Particular solutions in a convex pentagon

The vertices are A(0, 0), B(5, 1), C(7, 2), D(4, 3) and E(0, 1), anticlockwise. Enclose the lowest eigenvalues of the continuum −∇² with hard walls.

Bounds are rounded outwards (lower ones down, upper ones up), and the relative error ε is rounded up.

In polar coordinates about a corner, with θ = 0 on the next side and continuous across the polygon, write [ν] = J_ν(1.81r) sin νθ. If ν is a multiple of 180°/angle, this vanishes on both adjacent sides. The sum u of the terms below solves −∇²u = 1.81²u exactly, and is fitted to be small on the walls. Every fit starts from an accurate finite-element estimate of the level.

corner | angle | terms | r, θ at (3.8, 1.8) | value there
A | 78.69° | 0.19[2.287] + 0.19[4.575] | 4.205, 14.0° | 0.0012
B | 164.74° | 0.41[1.093] − 0.34[2.185] + 0.06[3.278] + 0.06[4.370] | 1.442, 119.7° | 0.3006
C | 45° | −0.19[4] | 3.206, 22.0° | −0.0719
D | 135° | 1.52[4/3] + 0.32[8/3] + 0.33[4] | 1.217, 54.0° | 0.8158
E | 116.57° | 0.19[1.544] − 0.25[3.088] | 3.883, 101.9° | −0.0413

side | u at its midpoint, corner by corner | proved bound on its size along the side
AB | 0.023 − 0.133 + 0.090 = −0.020 | 0.024
BC | −0.002 − 0.041 + 0.049 = 0.006 | 0.024
CD | −0.0093 − 0.0161 + 0.0234 = −0.0020 | 0.013
DE | 0.051 − 0.109 + 0.049 = −0.009 | 0.026
EA | 0.0199 − 0.0357 + 0.0039 = −0.0119 | 0.013

On the disc of radius 0.95 about (3.8, 1.8), the angular mean of u is 1.004 J₀(1.81r), whose square integrates to 1.004²π×0.95²(J₀² + J₁²), with J₀ = 0.387 and J₁ = 0.579 at the rim. So ‖u‖ ≥ 1.17. Then ε = (wall maximum)√area/‖u‖ ≤ 0.026√10/1.17 ≤ 0.071, and Moler–Payne puts a level between 1.81²/(1 ± ε), in [3.05, 3.53]. It is λ₁, since finite elements prove λ₂ ≥ 4.99. Longer sums, with the wavenumber refitted, give:

terms | relative error ε | lower | upper | time
16 | 0.060 | 3.09 | 3.49 | 0.2 s
24 | 0.0074 | 3.276 | 3.326 | 0.3 s
32 | 0.00020 | 3.3008 | 3.3023 | 0.4 s
40 | 7.7×10⁻⁶ | 3.301520 | 3.301572 | 0.3 s
48 | 1.6×10⁻⁶ | 3.301540 | 3.301552 | 0.4 s

With one corner left out and all 32 terms placed at the others, ε is 0.050 without D (ν = 4/3), 0.033 without B (ν = 1.093), 0.00080 without E (ν = 1.544), 0.00022 without A (ν = 2.287) and 0.00013 without C (ν = 4).

Higher levels are enclosed in the same way, and numbered by finite-element bounds on their neighbours.

level | the one before ≤ | the next ≥ | ε, 48 terms | enclosure
2 | 3.31 | 6.75 | 3.7×10⁻⁶ | 5.041767 to 5.041806
3 | 5.05 | 8.63 | 2.1×10⁻⁵ | 6.85449 to 6.85479
4 | 6.86 | 10.6 | 0.00027 | 8.7945 to 8.7994